Ising triangular-lattice fragment of five spins with a mode that stretches two bonds

With Pauli matrices X, Y, Z, and no cut-off on the quanta, whose energy is the unit,
H = h + a†a + gV(a + a†), g = 1,
h = 0.5(X₁ + X₂ + X₃ + X₄ + X₅) + 0.5(Z₁Z₂ + Z₂Z₃ + Z₃Z₄ + Z₃Z₅ + Z₄Z₅),
V = Z₂Z₃ + Z₄Z₅.
Enclose the lowest energy E.

Bounds are rounded outwards (lower ones down, upper ones up). Gaps come from the printed numbers.

h has the lowest level −2.990. With |A|² = A†A, dropping |a + gV|² leaves h − V² ≥ −6.123, where
V² = 2 + 2Z₂Z₃Z₄Z₅.
The bound ignores the commutators
C = [h, V] = −i(Y₂Z₃ + Z₂Y₃ + Y₄Z₅ + Z₄Y₅),
D = [V, C] = −2(X₂ + X₃ + X₄ + X₅),
C†C = 4 + 2(X₂X₃ + X₄X₅) + 2(Y₂Z₃Y₄Z₅ + Y₂Z₃Z₄Y₅ + Z₂Y₃Y₄Z₅ + Z₂Y₃Z₄Y₅).

Eigenstates have ⟨[H, Va]⟩ = ⟨(C − V)a − gV²⟩ = 0. Adding cg times this and its adjoint turns the square into |a + g(1 − c)V − gcC|², and leaves h − g²[(1 + c²)V² − c(1 − c)D + c²C†C]. Its lowest level, a lower bound on E for any c, is at least −6.036 at c = 0.03, −5.998 at 0.05, −5.976 at 0.1, −6.059 at 0.15 and −6.253 at 0.2 (near the best of eleven values tried, 10 ms in all). For c = 0.1 the operator is
h − 1.01V² + 0.09D − 0.01C†C = −2.06 + 0.5X₁ + 0.32(X₂ + X₃ + X₄ + X₅) + 0.5(Z₁Z₂ + Z₂Z₃ + Z₃Z₄ + Z₃Z₅ + Z₄Z₅) − 0.02(X₂X₃ + X₄X₅) − 0.02(Y₂Z₃Y₄Z₅ + Y₂Z₃Z₄Y₅ + Z₂Y₃Y₄Z₅ + Z₂Y₃Z₄Y₅) − 2.02Z₂Z₃Z₄Z₅.

The adiabatic bound works with the coordinate q = (a + a†)/2 instead. The zero-point energy of an oscillator of frequency κ gives a†a ≥ (1 − κ²)q² − (1 − κ)/2, and what is left can be minimized at each q. The lowest level of h + 2qV is concave in q, so it lies above its chords, and its slope is at most 4 in size. At q = −2.4, −2, …, 2.4 it is at least −10.414, −8.837, −7.27, −5.728, −4.252, −3.063, −2.99, −3.97, −5.336, −6.822, −8.355, −9.912, −11.481. With κ = 0.05 the worst piece is −2.127 − 3.8925q + 0.9975q² − 0.475, at q ≈ 1.951, so E ≥ −6.400. A finer and wider grid gives −6.398 at κ = 0.05, and a coherent state at q = 2 gives E ≤ −5.911.

Ritz gives −3.892 with 1 quantum, −4.580 with 2, −5.378 with 4, −5.873 with 8 and −5.9241306 with 16. From below, E ≥ x if every 32×32 pivot Fₙ = h + n − x − (n + 1)g²VFₙ₊₁⁻¹V is positive, where a completed square shows Fₙ ≥ n/2 for large n. With that and Ritz at 34 quanta, E is in [−5.9241381, −5.9241380] (80 ms). Relative to the shift from h's level (≈ 2.93) the gaps are 6.8% (square), 1.8% (commutator) and 16% (adiabatic).

uncertified means | h | V² | D | C†C
lowest level at c = 0 | −2.46 | 3.67 | 3.52 | 5.54
at c = 0.1 | −2.17 | 3.87 | 1.99 | 7.07
Ritz state, with ⟨a†a⟩ ≈ 3.8 | −2.12 | 3.89 | 1.74 | 7.49

As g varies, with the lower bounds on the left:
g | square | commutator (c) | adiabatic (κ) | E | coherent state
0.25 | −3.131 | −3.089 (0.2) | −3.245 (0.7) | [−3.065, −3.064] | −3.032
0.5 | −3.616 | −3.475 (0.2) | −3.742 (0.3) | [−3.398, −3.397] | −3.329
0.75 | −4.583 | −4.401 (0.15) | −4.767 (0.1) | [−4.325, −4.324] | −4.295
1 | −6.123 | −5.976 (0.1) | −6.398 (0.05) | [−5.925, −5.924] | −5.911
1.5 | −10.909 | −10.833 (0.05) | −11.302 (0.05) | [−10.808, −10.807] | −10.804
2 | −17.823 | −17.778 (0.02) | −18.264 (0) | [−17.765, −17.764] | −17.763